Stability against breakup of p p p̄ π⁻ μ⁻

Five point charges move in continuous three-dimensional space, with H = Σ pᵢ²/2mᵢ + Σᵢ<ⱼ qᵢqⱼ/rᵢⱼ and ħ = 1. Particles 1 to 5 are p, p, p̄, π⁻, μ⁻, with charges +1, +1, −1, −1, −1 and masses 8.88, 8.88, 8.88, 1.321, 1 in muon masses, so that energies are in muonic hartree. Only Coulomb forces act, and nothing decays. E is the bottom of the spectrum, at zero total momentum, with identical particles symmetric in space. Labels such as 13 name groups of particles. Is there a bound state, and by how much?

All bounds are rounded outwards (lower ones down, upper ones up). Percentages come from the printed numbers and, except the first trial function's, are rounded down.

By the HVZ theorem the continuum starts at the lowest breakup into two fragments. A trial energy proves binding only against lower bounds on those. A fragment with no attraction counts as 0, and a pair with attraction −g/r and ν = 1/mᵢ + 1/mⱼ has −g²/(2ν). Triples are bounded below by a verified local energy (Barta) or by their pairs, and quadruples by a splitting into triples or by H₂'s clamped-nuclei curve. Upper bounds come from Gaussians or from their own breakups. Rounded outwards:
13 (p p̄), 23: g = 1, ν = 1/8.88 + 1/8.88, energy −2.22
14 (p π⁻), 24: g = 1, ν = 1/8.88 + 1/1.321, energy [−0.5749672, −0.5749671]
15 (p μ⁻), 25: g = 1, ν = 1/8.88 + 1, energy [−0.4493928, −0.4493927]
123 (p p p̄): [−2.3390600, −2.3265930], at least 4.8% below its pair 13
124 (p p π⁻): [−0.6292700, −0.6273724], at least 9.1% below its pair 14
125 (p p μ⁻): [−0.4958950, −0.4943843], at least 10% below its pair 15
134 (p p̄ π⁻), 234: [−2.2230800, −2.2200000], not shown to be below its pair 13
135 (p p̄ μ⁻), 235: [−2.2230400, −2.2200000], not shown to be below its pair 13
145 (p π⁻ μ⁻), 245: [−0.5766250, −0.5749671], not shown to be below its pair 14
1234 (p p p̄ π⁻): [−3.2631726, −2.9079298]
1235 (p p p̄ μ⁻): [−3.0980201, −2.7808857]
1245 (p p π⁻ μ⁻): [−1.2930509, −1.0955291]
1345 (p p̄ π⁻ μ⁻), 2345: [−2.2230201, −2.2200000]

The breakups, up to symmetry, are:
fragments | their charges | energy
1234 + 5 | 0, −1 | [−3.2631726, −2.9079298]
145 + 23 | −1, 0 | [−2.7966250, −2.7949671]
135 + 24 | −1, 0 | [−2.7980072, −2.7949671]
1235 + 4 | 0, −1 | [−3.0980201, −2.7808857]
134 + 25 | −1, 0 | [−2.6724728, −2.6693927]
123 + 45 | +1, −2 | [−2.3390600, −2.3265930]
1345 + 2 | −2, +1 | [−2.2230201, −2.2200000]
1245 + 3 | 0, −1 | [−1.2930509, −1.0955291]
124 + 35 | +1, −2 | [−0.6292700, −0.6273724]
125 + 34 | +1, −2 | [−0.4958950, −0.4943843]
345 + 12 | −3, +2 | 0
The threshold is in [−3.2631726, −2.9079298].

A first trial function is exp(−Σ aᵢⱼrᵢⱼ²), with a₁₃ = a₂₃ = 2.4, a₁₄ = a₂₄ = 0.17, a₁₅ = a₂₅ = 0.0015 and the rest zero. Its kinetic energy is (3/2)Σaν ≈ (3/2)(2 × 2.4 × 0.2252 + 2 × 0.17 × 0.8696 + 2 × 0.0015 × 1.113) ≈ 2.070. Each ⟨1/r⟩ is √(8/(πΩ)), where Ω is the pair's resistance in a network of conductances aᵢⱼ: Ω₁₂ = 0.7778, Ω₁₃ = Ω₂₃ = 0.4028, Ω₁₄ = Ω₂₄ = 3.136, Ω₁₅ = Ω₂₅ = 333.5, Ω₃₄ = 3.150, Ω₃₅ = 333.5, Ω₄₅ = 336.3. The potential energy is 1.809 − 2 × 2.514 − 2 × 0.9011 − 2 × 0.08738 + 0.8991 + 0.08738 + 0.08702 ≈ −4.122. The total, about −2.052, is 37% short of −3.2631726.

Sums of such Gaussians, symmetrized and with every aᵢⱼ locally optimized as a random search adds terms, under a growing cap on their widths (and, below 50 terms, for 8% weaker repulsions, as a first search without this stayed above the lowest breakup), give in ball arithmetic the upper bounds U. Margins are relative, and rounded down.
Gaussians | U | margin below −3.2631726 | below −2.9079298 (no proof) | seconds
1 | −2.40642 | −26.3% | −17.3% | 0.1
4 | −2.77098 | −15.1% | −4.71% | 0.4
12 | −2.84427 | −12.9% | −2.19% | 1.5
35 | −2.8784583 | −11.8% | −1.02% | 3.7
100 | −2.9077870 | −10.9% | −0.00492% | 10
300 | −2.9079392 | −10.9% | 3.23×10⁻⁴% | 47

The best U is 9.4×10⁻⁶ below the fragments' own upper bound, but two upper bounds prove nothing. Binding stays unproved until 1234 + 5 and 1235 + 4 can be shown to lie above −2.9079392. A separate splitting of H into triples gives E ≥ −3.8570, so the binding energy is at most 0.950.

In the last trial state (⟨1/r⟩ is rounded so as to raise the energy, and ⟨r⟩ is uncertified):
pairs | qᵢqⱼ | ⟨1/r⟩ | ⟨r⟩ | ⟨r⟩ of the pair alone
12 | +1 | 1.4412 | 0.917 | –
13, 23 | −1 | 3.0516 | 0.600 | 0.338
14, 24 | −1 | 1.0310 | 1.41 | 1.30
15, 25 | −1 | 0.013109 | 101 | 1.67
34 | +1 | 0.90859 | 1.49 | –
35 | +1 | 0.013096 | 101 | –
45 | +1 | 0.013006 | 101 | –